# A lower bound that keeps the on-site repulsion, by freezing one spin at a time: 6 electrons in 6 orbitals of the molecule CH₆N₂O (SMILES NCNO)

The molecule CH₆N₂O (SMILES NCNO, with its heavy atoms numbered from the left). Bond lengths in Å: C–N3 1.46; C–H8 1.09; O–H10 0.97. We keep 6 electrons in 6 atom-centred combinations of RHF/cc-pVDZ orbitals, and freeze the other 28. They are 1 = sp(O→H10), 2 = s(H10), 3 = sp(C→H8), 4 = s(H8), 5 = sp(C→N3), 6 = sp(N3→C). Only the Coulomb integrals (pp|qq) and the larger exchange integrals (pq|pq) are kept, and the mean field of the others is included in h.

H = Σ h_pq E_pq + ½ Σ (pq|rs) (E_pq E_rs − δ_qr E_ps), where E_pq = a†_p↑ a_q↑ + a†_p↓ a_q↓. It is defined by these rounded integrals, in units of 10 millihartree, with h_pq = h_qp and (pq|rs) = (qp|rs) = (rs|pq). Any others are zero.
h11 = −251, h22 = −171, h33 = −234, h44 = −179, h55 = −238, h66 = −250, h12 = −45, h13 = −1, h14 = 1, h15 = −1, h16 = 1, h23 = 1, h25 = −2, h34 = −40, h35 = −5, h36 = −7, h45 = −5, h46 = −4, h56 = −46
(11|11) = 107, (11|22) = 56, (11|33) = 20, (11|44) = 15, (11|55) = 24, (11|66) = 32, (22|22) = 77, (22|33) = 17, (22|44) = 14, (22|55) = 19, (22|66) = 25, (33|33) = 82, (33|44) = 50, (33|55) = 65, (33|66) = 39, (44|44) = 79, (44|55) = 37, (44|66) = 27, (55|55) = 78, (55|66) = 52, (66|66) = 94
(35|35) = 6

Proved bounds are rounded outwards, gaps and percentages come from the printed bounds, and a number after “at most” is rounded up. Means, estimates and other approximate numbers below are rounded one at a time, so a list of them can miss its exact total in the last digit, and one that shows as zero may just be small.

The aim is to bound the lowest energy E of 6 electrons from below, by an argument whose matrices have only one row for each orbital. Write n1 = E_11, T12 = E_12 + E_21 and so on, and |A|² = A†A.

## A trial state

For an upper bound use a Gutzwiller state ψ. Start from the determinant with these molecular orbitals, given as unnormalized combinations of orbitals 1 to 6:
two electrons in each of (50, 31, 0, 0, 1, −1), (0, 0, 23, 25, 0, 0) and (0, 1, 0, −1, 37, 50)
Expand it in occupations of the original orbitals, and multiply each term by g_p for every doubly occupied p, with g = (0.8, 0.85, 1, 0.7, 0.9, 0.75).
Summing exactly over its 256 determinants gives, for the occupations and the main hops,
⟨n1⟩ ≈ 1.35, ⟨n2⟩ ≈ 0.65, ⟨n3⟩ ≈ 1.08, ⟨n4⟩ ≈ 0.92, ⟨n5⟩ ≈ 0.83, ⟨n6⟩ ≈ 1.17, ⟨T12⟩ ≈ 1.84, ⟨T34⟩ ≈ 1.96, ⟨T35⟩ ≈ 0.02, ⟨T36⟩ ≈ 0.02, ⟨T45⟩ ≈ −0.02, ⟨T56⟩ ≈ 1.93
The one-electron part of H has the mean −1608.136 and the repulsion 546.601, both rounded up, so E ≤ −1061.53.

## Dropping the fluctuations

Measure the charges from round values near their means, δn = n − (1.4, 0.6, 1.1, 0.9, 0.8, 1.2), and let W = ½ Σ (pp|qq) δn_p δn_q, summed over all p and q. Each exchange integral contributes ½ (pq|pq)(T_pq² − n_p − n_q) to H. Centre its square in the same way, and let
X = 3 T35²
Then
H − W − X = −780.145 − 28 n1 − 8.4 n2 − 5.8 n3 − n4 − 5.4 n5 − 15.6 n6 − 45 T12 − T13 + T14 − T15 + T16 + T23 − 2 T25 − 40 T34 − 5 T35 − 7 T36 − 5 T45 − 4 T46 − 46 T56
Call the matrix of this one-electron operator F. Its eigenvalues, rounded down and checked exactly, are −64.45, −62.5, −37.65, 27.61, 34.92 and 37.85. The Coulomb matrix (pp|qq) is positive definite, so dropping W and X and filling the lowest levels gives Onsager's bound, E ≥ −780.145 − 2·64.45 − 2·62.5 − 2·37.65 = −1109.345.

That is about 47.82 below the upper bound, and ⟨W⟩ in ψ accounts for 39.42 of it, because hopping keeps the charges fluctuating:
⟨δn1²⟩ ≈ 0.37, ⟨δn2²⟩ ≈ 0.37, ⟨δn3²⟩ ≈ 0.41, ⟨δn4²⟩ ≈ 0.41, ⟨δn5²⟩ ≈ 0.40, ⟨δn6²⟩ ≈ 0.40

## How much on-site repulsion can be kept

The next argument can handle on-site terms ½ u_p δn_p², so take as much of them out of W as leaves the rest a sum of squares. Then Σ u_p c_p² can't exceed Σ (pp|qq) c_p c_q for any charges c that add up to zero. The tightest limits from moving one charge between two orbitals, along with the tightest for each orbital, are
u1 + u2 ≤ 72, u3 + u4 ≤ 61, u3 + u5 ≤ 30, u4 + u5 ≤ 83, u5 + u6 ≤ 68
W is smallest on a pattern of charges near c = (0, 0, −3, 1, 3, −1), which gives the limit 9 u3 + u4 + 9 u5 + u6 ≤ 233.
Each unit of u_p gains about ½ ⟨δn_p²⟩, and the estimates here use unrounded values. Equal values can go up to about 11.5, for an estimated gain of 13.5. By this estimate, it is better to spend where the fluctuation is largest for its coefficient in these limits. Within the limits from every possible c, we maximize a weighted sum of the √(u_p + ū), where ū is the limit for equal values. We try weighting by the fluctuations, and then by how fast each u_p raises the next argument's bound, and keep the u with the higher bound. Tuning numerically gives
u = (37, 30, 6, 36, 5, 42), with an estimated gain of 30.4.
With these values, the rest of W is smallest on a pattern of charges near c = (−1, 1, 1, −1, −1, 1), which gives the limit u1 + u2 + u3 + u4 + u5 + u6 ≤ 161.
The δn add up to zero, so eliminate δn6 from W′ = W − ½ Σ u_p δn_p² and complete the square in each of the others in turn. The weights are about 29, 2.1, 23, 5.0 and 0.84, all positive, so W′ ≥ 0, and dropping it leaves a Hubbard model.

## Freezing one spin at a time

Let z_p = n_p − 1 and s_pσ = 2 a†_pσ a_pσ − 1, which is ±1. Then ½ u_p z_p² = Δ_p (1 + s_p↑ s_p↓), with Δ = u/4. Following Langer and Mattis, give half of this interaction to each spin. The up electrons then move in a potential ±Δ_p that the down electrons set:
K↑ = Σ M_pq (a†_p↑ a_q↑ − ½ δ_pq), with M_pq = f_pq + δ_pq Δ_p s_p↓,
and likewise for K↓. Off the diagonal, f = F. On it, f_pp = F_pp − u_p z̄_p − μ − v_p, where z̄ = z − δn is roughly the mean of z, and μ is a chemical potential, which is tuned, and usually puts zero between the filled and empty eigenvalues of f, or near a half-filled one. The terms v_p z_p are held back to cancel ones that the squares will produce, so v is adjusted to match those, both before and after the squares are rounded. Take
Δ = (9.25, 7.5, 1.5, 9, 1.25, 10.5)
z̄ = (0.4, −0.4, 0.1, −0.1, −0.2, 0.2)
μ = −9
v = (−3.5, 3.1, −0.2, 0.6, 0.2, −2.3)
Then f has the diagonal (−30.3, 9.5, 2.8, 11, 4.4, −12.7). The constant gains tr F + Σ Δ + ½ Σ u z̄² + μ Σ z, and becomes −780.145 − 64.2 + 39 + 6.51 = −798.835. So
H ≥ K↑ + K↓ − 798.835 − 3.5 z1 + 3.1 z2 − 0.2 z3 + 0.6 z4 + 0.2 z5 − 2.3 z6

For two vectors χ and φ, let C = Σ χ_p a_p↑ and B = Σ (Mφ)_p a_p↑. The s_p↓ commute with every a_q↑, so B†B + BB† is just |Mφ|², and the terms with six fermion operators cancel between these two squares:
|wC + B|² + |wC† − B†|² = w² |χ|² + |Mφ|² + w ([C†, B] + [B†, C])
If the χ and φ run over dual bases, the commutators add up to 4K↑. Since s² = 1, |Mφ|² = φ·Qφ + 2 Σ Δ_p φ_p (fφ)_p s_p↓, where Q = f² + Δ². So, dividing by 4w and adding the two spins,
K↑ + K↓ ≥ −Σ (w |χ|² + φ·Qφ/w)/2 − Σ r_p z_p, with r_p = Δ_p Σ φ_p (fφ)_p/w,
where the unlabelled sums run over the basis, and each member has its own w > 0. Call the first sum the cost. The lower triangle of Q, rounded, is
1: 3033
2: 937, 2177
3: −60, 67, 1686
4: 22, −75, −500, 1844
5: 70, 12, 485, 306, 2192
6: 6, 40, 458, 518, 436, 2454

## Choosing the basis

The simplest choice makes χ = φ each orbital in turn, with w = √Q_pp. The cost is then about 55.1 + 46.7 + 41.1 + 42.9 + 46.8 + 49.5 = 282.1, which would give about −1080.9 if the terms in z still cancelled. That wastes the off-diagonal part of Q. Replacing the basis vector φ⁽ᵏ⁾ by φ⁽ᵏ⁾ − x φ⁽ʲ⁾, and χ⁽ʲ⁾ by χ⁽ʲ⁾ + x χ⁽ᵏ⁾, keeps the bases dual. To second order it is best at x = Q_jk/(w_j (w_j + w_k)), where it gains Q_jk²/(2 w_j w_k (w_j + w_k)). These are the pairs with a Q_jk that is not rounded to zero, or the twelve largest if there are more, worked out from the unrounded Q.

| j, k | x | estimated gain |
| --- | --- | --- |
| 1, 2 | 0.17 | 1.68 |
| 1, 3 | −0.01 | 0.01 |
| 1, 5 | 0.01 | 0.01 |
| 2, 3 | 0.02 | 0.01 |
| 2, 4 | −0.02 | 0.02 |
| 2, 6 | 0.01 | 0.00 |
| 3, 4 | −0.14 | 0.84 |
| 3, 5 | 0.13 | 0.70 |
| 3, 6 | 0.12 | 0.57 |
| 4, 5 | 0.08 | 0.26 |
| 4, 6 | 0.13 | 0.68 |
| 5, 6 | 0.10 | 0.42 |

No basis can bring the cost below the trace of √Q, which is about 276.3. That is reached when Σ w χχᵀ = √Q, so take the χ from completing squares in √Q, which to first order gives the x above. We choose the basis before the last adjustment of v, and so with a Q slightly different from the one shown. The dual vectors φ form a triangular matrix. Round it to one decimal, move entries below its diagonal by 0.1 where that lowers the cost, and drop those that gain almost nothing. The χ are then the exact duals of the φ, and are shown rounded. Each w is near √(φ·Qφ/|χ|²), and each cost (w |χ|² + φ·Qφ/w)/2 is rounded up.

| φ | χ | φ·Qφ | w | cost |
| --- | --- | --- | --- | --- |
| (1, 0, 0, 0, 0, 0) | (1, 0.2, 0, 0, 0, 0) | 3033 | 54 | 56.17 |
| (−0.2, 1, 0, 0, 0, 0) | (0, 1, 0, 0, 0, 0) | 1923 | 44 | 43.86 |
| (0, 0, 1, 0, 0, 0) | (0, 0, 1, −0.2, 0.18, 0.16) | 1686 | 39 | 43.03 |
| (0, 0, 0.2, 1, 0, 0) | (0, 0, 0, 1, 0.1, 0.2) | 1711.4 | 40 | 42.4 |
| (0, 0, −0.2, −0.1, 1, 0) | (0, 0, 0, 0, 1, 0) | 2003 | 45 | 44.76 |
| (0, 0, −0.2, −0.2, 0, 1) | (0, 0, 0, 0, 0, 1) | 2164 | 47 | 46.53 |

They give r ≈ (−3.55, 3.15, −0.18, 0.57, 0.16, −2.35). Since |z_p| ≤ 1, what is left of Σ (v_p − r_p) z_p is at least −0.24. Hence
E ≥ −798.835 − 56.17 − 43.86 − 43.03 − 42.4 − 44.76 − 46.53 − 0.24 = −1075.825
which closes 70% of the gap between Onsager's bound and the upper bound.

## Where the slack is

The lower bound is at most 14.30 below the upper bound. Evaluating each nonnegative part in ψ shows where that slack lies.

| part | slack |
| --- | --- |
| W′, the repulsion that was dropped | 9.04 |
| X, the exchange squares | 3.04 |
| the squares of the first row | 0.34 |
| the squares of the second row | 0.05 |
| the squares of the third row | 0.54 |
| the squares of the fourth row | 0.12 |
| the squares of the fifth row | 0.68 |
| the squares of the sixth row | 0.17 |
| rounding, and the leftover terms in z | 0.32 |

## Result

So, rounding outwards, −1075.83 ≤ E ≤ −1061.53 is proved for this Hamiltonian. The window is 14.30 wide (about 143 millihartree). Diagonalizing in floating point gives E ≈ −1061.85, which isn't part of the proof.

# The same method for 6 electrons in 6 orbitals of the molecule CH₆N₂O (SMILES NCNO) with its C–N3 bond stretched to 1.70 Å

The molecule CH₆N₂O (SMILES NCNO, with its heavy atoms numbered from the left), with its C–N3 bond stretched from 1.46 to 1.70 Å. Bond lengths in Å: C–H8 1.09; O–H10 0.97. We keep 6 electrons in 6 atom-centred combinations of RHF/cc-pVDZ orbitals, and freeze the other 28. They are 1 = sp(O→H10), 2 = s(H10), 3 = sp(C→H8), 4 = s(H8), 5 = sp(C→N3), 6 = sp(N3→C). Only the Coulomb integrals (pp|qq) and the larger exchange integrals (pq|pq) are kept, and the mean field of the others is included in h.

H = Σ h_pq E_pq + ½ Σ (pq|rs) (E_pq E_rs − δ_qr E_ps), where E_pq = a†_p↑ a_q↑ + a†_p↓ a_q↓. It is defined by these rounded integrals, in units of 10 millihartree, with h_pq = h_qp and (pq|rs) = (qp|rs) = (rs|pq). Any others are zero.
h11 = −246, h22 = −168, h33 = −225, h44 = −175, h55 = −225, h66 = −231, h12 = −45, h13 = −1, h14 = 1, h15 = −1, h16 = 2, h23 = 1, h25 = −2, h26 = −1, h34 = −40, h35 = −6, h36 = −6, h45 = −2, h46 = −3, h56 = −31
(11|11) = 107, (11|22) = 56, (11|33) = 19, (11|44) = 15, (11|55) = 22, (11|66) = 32, (22|22) = 77, (22|33) = 16, (22|44) = 13, (22|55) = 18, (22|66) = 24, (33|33) = 82, (33|44) = 50, (33|55) = 62, (33|66) = 34, (44|44) = 80, (44|55) = 37, (44|66) = 25, (55|55) = 72, (55|66) = 44, (66|66) = 86
(35|35) = 6

The aim is to bound the lowest energy E of 6 electrons from below, by an argument whose matrices have only one row for each orbital.

## A trial state

For an upper bound use a Gutzwiller state ψ. Start from the determinant with these molecular orbitals, given as unnormalized combinations of orbitals 1 to 6:
two electrons in each of (50, 32, 0, 0, 1, −1), (0, 0, 47, 50, 1, 0) and (0, 1, 1, −2, 34, 50)
Expand it in occupations of the original orbitals, and multiply each term by g_p for every doubly occupied p, with g = (0.8, 0.85, 1, 0.7, 0.85, 0.65).
Summing exactly over its 361 determinants gives, for the occupations and the main hops,
⟨n1⟩ ≈ 1.33, ⟨n2⟩ ≈ 0.67, ⟨n3⟩ ≈ 1.10, ⟨n4⟩ ≈ 0.91, ⟨n5⟩ ≈ 0.82, ⟨n6⟩ ≈ 1.18, ⟨T12⟩ ≈ 1.86, ⟨T34⟩ ≈ 1.96, ⟨T35⟩ ≈ 0.09, ⟨T36⟩ ≈ 0.06, ⟨T56⟩ ≈ 1.88
The one-electron part of H has the mean −1522.49 and the repulsion 519.58, both rounded up, so E ≤ −1002.91.

## Dropping the fluctuations

Measure the charges from round values near their means, δn = n − (1.3, 0.7, 1.1, 0.9, 0.8, 1.2), and let W = ½ Σ (pp|qq) δn_p δn_q, summed over all p and q. Each exchange integral contributes ½ (pq|pq)(T_pq² − n_p − n_q) to H. Centre its square in the same way, and let
X = 3(T35 − 0.1)²
Then
H − W − X = −740.33 − 30.8 n1 − 7.3 n2 − 7.5 n3 + 0.2 n4 − 10.9 n5 − 17.3 n6 − 45 T12 − T13 + T14 − T15 + 2 T16 + T23 − 2 T25 − T26 − 40 T34 − 5.4 T35 − 6 T36 − 2 T45 − 3 T46 − 31 T56
Its eigenvalues, rounded down and checked exactly, are −65.65, −53.02, −36.24, 17.07, 27.34 and 36.87. The Coulomb matrix (pp|qq) is positive definite, so dropping W and X and filling the lowest levels gives Onsager's bound, E ≥ −740.33 − 2·65.65 − 2·53.02 − 2·36.24 = −1050.15.

That is about 47.24 below the upper bound, and ⟨W⟩ in ψ accounts for 38.61 of it, because hopping keeps the charges fluctuating:
⟨δn1²⟩ ≈ 0.37, ⟨δn2²⟩ ≈ 0.37, ⟨δn3²⟩ ≈ 0.41, ⟨δn4²⟩ ≈ 0.41, ⟨δn5²⟩ ≈ 0.35, ⟨δn6²⟩ ≈ 0.35

## How much on-site repulsion can be kept

The next argument can handle on-site terms ½ u_p δn_p², so take as much of them out of W as leaves the rest a sum of squares. Then Σ u_p c_p² can't exceed Σ (pp|qq) c_p c_q for any charges c that add up to zero. The tightest limits from moving one charge between two orbitals, along with the tightest for each orbital, are
u1 + u2 ≤ 72, u3 + u4 ≤ 62, u3 + u5 ≤ 30, u4 + u5 ≤ 78, u5 + u6 ≤ 70
W is smallest on a pattern of charges near c = (0, 0, −4, 1, 4, −1), which gives the limit 16 u3 + u4 + 16 u5 + u6 ≤ 412.
Equal values can go up to about 12.1, for an estimated gain of 13.7. Tuning numerically gives
u = (35, 31, 7, 38, 5, 41), with an estimated gain of 29.7.
With these values, the rest of W is smallest on a pattern of charges near c = (−1, 1, 1, −1, −1, 1), which gives the limit u1 + u2 + u3 + u4 + u5 + u6 ≤ 162.
The δn add up to zero, so eliminate δn6 from W′ = W − ½ Σ u_p δn_p² and complete the square in each of the others in turn. The weights are about 27, 2.4, 24, 4.7 and 1.1, all positive, so W′ ≥ 0, and dropping it leaves a Hubbard model.

## Freezing one spin at a time

Take
Δ = (8.75, 7.75, 1.75, 9.5, 1.25, 10.25)
z̄ = (0.3, −0.3, 0.1, −0.1, −0.2, 0.2)
μ = −11
v = (−3.6, 2.5, −0.2, 1.3, 0.3, −1.8)
Then f has the diagonal (−26.7, 10.5, 3, 13.7, 0.8, −12.7). The constant gains tr F + Σ Δ + ½ Σ u z̄² + μ Σ z, and becomes −740.33 − 73.6 + 39.25 + 4.115 = −770.565. So
H ≥ K↑ + K↓ − 770.565 − 3.6 z1 + 2.5 z2 − 0.2 z3 + 1.3 z4 + 0.3 z5 − 1.8 z6

The lower triangle of Q, rounded, is
1: 2821
2: 728, 2201
3: −68, 75, 1679
4: 23, −78, −640, 1892
5: 57, 48, 244, 279, 1001
6: 0, −32, 343, 301, 407, 1277

## Choosing the basis

The simplest choice makes χ = φ each orbital in turn, with w = √Q_pp. The cost is then about 53.1 + 46.9 + 41.0 + 43.5 + 31.6 + 35.7 = 251.8, which would give about −1022.4 if the terms in z still cancelled. That wastes the off-diagonal part of Q. These are the pairs with a Q_jk that is not rounded to zero, or the twelve largest if there are more, worked out from the unrounded Q.

| j, k | x | estimated gain |
| --- | --- | --- |
| 1, 2 | 0.14 | 1.06 |
| 1, 3 | −0.01 | 0.01 |
| 1, 5 | 0.01 | 0.01 |
| 2, 3 | 0.02 | 0.02 |
| 2, 4 | −0.02 | 0.02 |
| 2, 5 | 0.01 | 0.01 |
| 3, 4 | −0.18 | 1.36 |
| 3, 5 | 0.08 | 0.32 |
| 3, 6 | 0.11 | 0.52 |
| 4, 5 | 0.09 | 0.38 |
| 4, 6 | 0.09 | 0.37 |
| 5, 6 | 0.19 | 1.09 |

No basis can bring the cost below the trace of √Q, which is about 246.3. That is reached when Σ w χχᵀ = √Q, so take the χ from completing squares in √Q, which to first order gives the x above.

| φ | χ | φ·Qφ | w | cost |
| --- | --- | --- | --- | --- |
| (1, 0, 0, 0, 0, 0) | (1, 0.1, 0, 0, 0, 0) | 2821.5 | 53 | 53.39 |
| (−0.1, 1, 0, 0, 0, 0) | (0, 1, 0, 0, 0, 0) | 2084 | 46 | 45.66 |
| (0, 0, 1, 0, 0, 0) | (0, 0, 1, −0.2, 0.08, 0.096) | 1679.2 | 40 | 42.11 |
| (0, 0, 0.2, 1, 0, 0) | (0, 0, 0, 1, 0.1, 0.12) | 1703 | 41 | 41.77 |
| (0, 0, −0.1, −0.1, 1, 0) | (0, 0, 0, 0, 1, 0.2) | 919.6 | 30 | 30.93 |
| (0, 0, −0.1, −0.1, −0.2, 1) | (0, 0, 0, 0, 0, 1) | 1069.6 | 33 | 32.71 |

They give r ≈ (−3.60, 2.53, −0.19, 1.30, 0.29, −1.74). Since |z_p| ≤ 1, what is left of Σ (v_p − r_p) z_p is at least −0.11. Hence
E ≥ −770.565 − 53.39 − 45.66 − 42.11 − 41.77 − 30.93 − 32.71 − 0.11 = −1017.245
which closes 70% of the gap between Onsager's bound and the upper bound.

## Where the slack is

The lower bound is at most 14.34 below the upper bound.

| part | slack |
| --- | --- |
| W′, the repulsion that was dropped | 8.90 |
| X, the exchange squares | 3.05 |
| the squares of the first row | 0.27 |
| the squares of the second row | 0.16 |
| the squares of the third row | 0.44 |
| the squares of the fourth row | 0.17 |
| the squares of the fifth row | 0.95 |
| the squares of the sixth row | 0.26 |
| rounding, and the leftover terms in z | 0.14 |

## Result

So, rounding outwards, −1017.25 ≤ E ≤ −1002.91 is proved for this Hamiltonian. The window is 14.34 wide (about 143 millihartree). Diagonalizing in floating point gives E ≈ −1003.27, which isn't part of the proof.

# The same method for 6 electrons in 6 orbitals of the molecule CH₆N₂O (SMILES NCNO) with its C–N3 bond stretched to 3.50 Å

The molecule CH₆N₂O (SMILES NCNO, with its heavy atoms numbered from the left), with its C–N3 bond stretched from 1.46 to 3.50 Å. Bond lengths in Å: C–H8 1.09; O–H10 0.97. We keep 6 electrons in 6 atom-centred combinations of RHF/cc-pVDZ orbitals, and freeze the other 28. They are 1 = sp(O→H10), 2 = s(H10), 3 = sp(C→H8), 4 = s(H8), 5 = p(C→N3), 6 = p(N3→C). Only the Coulomb integrals (pp|qq) and the larger exchange integrals (pq|pq) are kept, and the mean field of the others is included in h.

H = Σ h_pq E_pq + ½ Σ (pq|rs) (E_pq E_rs − δ_qr E_ps), where E_pq = a†_p↑ a_q↑ + a†_p↓ a_q↓. It is defined by these rounded integrals, in units of 10 millihartree, with h_pq = h_qp and (pq|rs) = (qp|rs) = (rs|pq). Any others are zero.
h11 = −227, h22 = −153, h33 = −188, h44 = −153, h55 = −166, h66 = −162, h12 = −45, h15 = −2, h16 = 5, h25 = −2, h34 = −40, h35 = −5, h45 = 4, h56 = −6
(11|11) = 107, (11|22) = 55, (11|33) = 12, (11|44) = 10, (11|55) = 15, (11|66) = 31, (22|22) = 77, (22|33) = 11, (22|44) = 10, (22|55) = 13, (22|66) = 24, (33|33) = 82, (33|44) = 50, (33|55) = 55, (33|66) = 17, (44|44) = 80, (44|55) = 34, (44|66) = 14, (55|55) = 53, (55|66) = 19, (66|66) = 63
(35|35) = 6

The aim is to bound the lowest energy E of 6 electrons from below, by an argument whose matrices have only one row for each orbital.

## A trial state

For an upper bound use a Gutzwiller state ψ. Start from the determinant with these molecular orbitals, given as unnormalized combinations of orbitals 1 to 6:
two electrons in each of (50, 31, 0, 0, 4, −2), (0, 0, 50, 50, 1, 1) and (0, 1, 1, −2, 21, 50)
Expand it in occupations of the original orbitals, and multiply each term by g_p for every doubly occupied p, with g = (0.8, 0.85, 0.95, 0.75, 0.45, 0.2).
Summing exactly over its 400 determinants gives, for the occupations and the main hops,
⟨n1⟩ ≈ 1.35, ⟨n2⟩ ≈ 0.65, ⟨n3⟩ ≈ 1.10, ⟨n4⟩ ≈ 0.91, ⟨n5⟩ ≈ 0.91, ⟨n6⟩ ≈ 1.08, ⟨T12⟩ ≈ 1.84, ⟨T16⟩ ≈ −0.11, ⟨T34⟩ ≈ 1.95, ⟨T35⟩ ≈ 0.13, ⟨T56⟩ ≈ 1.17
The one-electron part of H has the mean −1248.05 and the repulsion 412.60, both rounded up, so E ≤ −835.45.

## Dropping the fluctuations

Measure the charges from round values near their means, δn = n − (1.4, 0.6, 1.1, 0.9, 0.9, 1.1), and let W = ½ Σ (pp|qq) δn_p δn_q, summed over all p and q. Each exchange integral contributes ½ (pq|pq)(T_pq² − n_p − n_q) to H. Centre its square in the same way, and let
X = 3(T35 − 0.1)²
Then
H − W − X = −624.51 − 27.9 n1 − 9.1 n2 − 5.2 n3 − 7 n5 − 18 n6 − 45 T12 − 2 T15 + 5 T16 − 2 T25 − 40 T34 − 4.4 T35 + 4 T45 − 6 T56
Its eigenvalues, rounded down and checked exactly, are −64.89, −42.7, −20.8, −4.79, 27.69 and 38.27. The Coulomb matrix (pp|qq) is positive definite, so dropping W and X and filling the lowest levels gives Onsager's bound, E ≥ −624.51 − 2·64.89 − 2·42.7 − 2·20.8 = −881.29.

That is about 45.84 below the upper bound, and ⟨W⟩ in ψ accounts for 31.07 of it, because hopping keeps the charges fluctuating:
⟨δn1²⟩ ≈ 0.37, ⟨δn2²⟩ ≈ 0.37, ⟨δn3²⟩ ≈ 0.41, ⟨δn4²⟩ ≈ 0.41, ⟨δn5²⟩ ≈ 0.12, ⟨δn6²⟩ ≈ 0.11

## How much on-site repulsion can be kept

The next argument can handle on-site terms ½ u_p δn_p², so take as much of them out of W as leaves the rest a sum of squares. Then Σ u_p c_p² can't exceed Σ (pp|qq) c_p c_q for any charges c that add up to zero. The tightest limits from moving one charge between two orbitals, along with the tightest for each orbital, are
u1 + u2 ≤ 74, u3 + u4 ≤ 62, u3 + u5 ≤ 25, u4 + u5 ≤ 65, u5 + u6 ≤ 78
W is smallest on a pattern of charges near c = (0, 0, −3, 0, 4, −1), which gives the limit 9 u3 + 16 u5 + u6 ≤ 279.
Equal values can go up to about 10.2, for an estimated gain of 9.2. Tuning numerically gives
u = (45, 24, 2, 48, 13, 22), with an estimated gain of 25.1.
With these values, the rest of W is smallest on a pattern of charges near c = (−3, 3, 4, −3, −3, 2), which gives the limit 9 u1 + 9 u2 + 16 u3 + 9 u4 + 9 u5 + 4 u6 ≤ 1323.
The δn add up to zero, so eliminate δn6 from W′ = W − ½ Σ u_p δn_p² and complete the square in each of the others in turn. The weights are about 21, 2.5, 40, 0.82 and 0.64, all positive, so W′ ≥ 0, and dropping it leaves a Hubbard model.

## Freezing one spin at a time

Take
Δ = (11.25, 6, 0.5, 12, 3.25, 5.5)
z̄ = (0.4, −0.4, 0.1, −0.1, −0.1, 0.1)
μ = −11
v = (−4.2, 2.6, 0, 1.9, 1.4, −3.1)
Then f has the diagonal (−30.7, 8.9, 5.6, 13.9, 3.9, −6.1). The constant gains tr F + Σ Δ + ½ Σ u z̄² + μ Σ z, and becomes −624.51 − 67.2 + 38.5 + 5.945 = −647.265. So
H ≥ K↑ + K↓ − 647.265 − 4.2 z1 + 2.6 z2 + 1.9 z4 + 1.4 z5 − 3.1 z6

The lower triangle of Q, rounded, is
1: 3123
2: 985, 2144
3: 9, 9, 1651
4: −8, −8, −798, 1953
5: 114, 64, −202, 247, 105
6: −172, −213, 26, −24, 3, 128

## Choosing the basis

The simplest choice makes χ = φ each orbital in turn, with w = √Q_pp. The cost is then about 55.9 + 46.3 + 40.6 + 44.2 + 10.3 + 11.3 = 208.6, which would give about −855.9 if the terms in z still cancelled. That wastes the off-diagonal part of Q. These are the pairs with a Q_jk that is not rounded to zero, or the twelve largest if there are more, worked out from the unrounded Q.

| j, k | x | estimated gain |
| --- | --- | --- |
| 1, 2 | 0.17 | 1.83 |
| 1, 3 | 0.00 | 0.00 |
| 1, 5 | 0.03 | 0.17 |
| 1, 6 | −0.05 | 0.35 |
| 2, 3 | 0.00 | 0.00 |
| 2, 5 | 0.02 | 0.08 |
| 2, 6 | −0.08 | 0.75 |
| 3, 4 | −0.23 | 2.09 |
| 3, 5 | −0.10 | 0.96 |
| 3, 6 | 0.01 | 0.01 |
| 4, 5 | 0.10 | 1.24 |
| 4, 6 | −0.01 | 0.01 |

No basis can bring the cost below the trace of √Q, which is about 201.4. That is reached when Σ w χχᵀ = √Q, so take the χ from completing squares in √Q, which to first order gives the x above.

| φ | χ | φ·Qφ | w | cost |
| --- | --- | --- | --- | --- |
| (1, 0, 0, 0, 0, 0) | (1, 0.2, 0, 0, 0, −0.02) | 3123 | 55 | 57.01 |
| (−0.2, 1, 0, 0, 0, 0) | (0, 1, 0, 0, 0, −0.1) | 1875 | 43 | 43.52 |
| (0, 0, 1, 0, 0, 0) | (0, 0, 1, −0.2, −0.12, −0.01) | 1651 | 40 | 41.73 |
| (0, 0, 0.2, 1, 0, 0) | (0, 0, 0, 1, 0.1, 0.01) | 1700.2 | 41 | 41.45 |
| (0, 0, 0.1, −0.1, 1, 0) | (0, 0, 0, 0, 1, 0.1) | 67.3 | 8.2 | 8.25 |
| (0, 0.1, 0, 0, −0.1, 1) | (0, 0, 0, 0, 0, 1) | 106.43 | 10 | 10.33 |

They give r ≈ (−4.25, 2.56, −0.02, 1.93, 1.43, −3.03). Since |z_p| ≤ 1, what is left of Σ (v_p − r_p) z_p is at least −0.24. Hence
E ≥ −647.265 − 57.01 − 43.52 − 41.73 − 41.45 − 8.25 − 10.33 − 0.24 = −849.795
which closes 69% of the gap between Onsager's bound and the upper bound.

## Where the slack is

The lower bound is at most 14.35 below the upper bound.

| part | slack |
| --- | --- |
| W′, the repulsion that was dropped | 5.93 |
| X, the exchange squares | 3.01 |
| the squares of the first row | 0.52 |
| the squares of the second row | 0.16 |
| the squares of the third row | 0.59 |
| the squares of the fourth row | 0.40 |
| the squares of the fifth row | 1.87 |
| the squares of the sixth row | 1.59 |
| rounding, and the leftover terms in z | 0.28 |

## Result

So, rounding outwards, −849.80 ≤ E ≤ −835.45 is proved for this Hamiltonian. The window is 14.35 wide (about 144 millihartree). Diagonalizing in floating point gives E ≈ −835.92, which isn't part of the proof.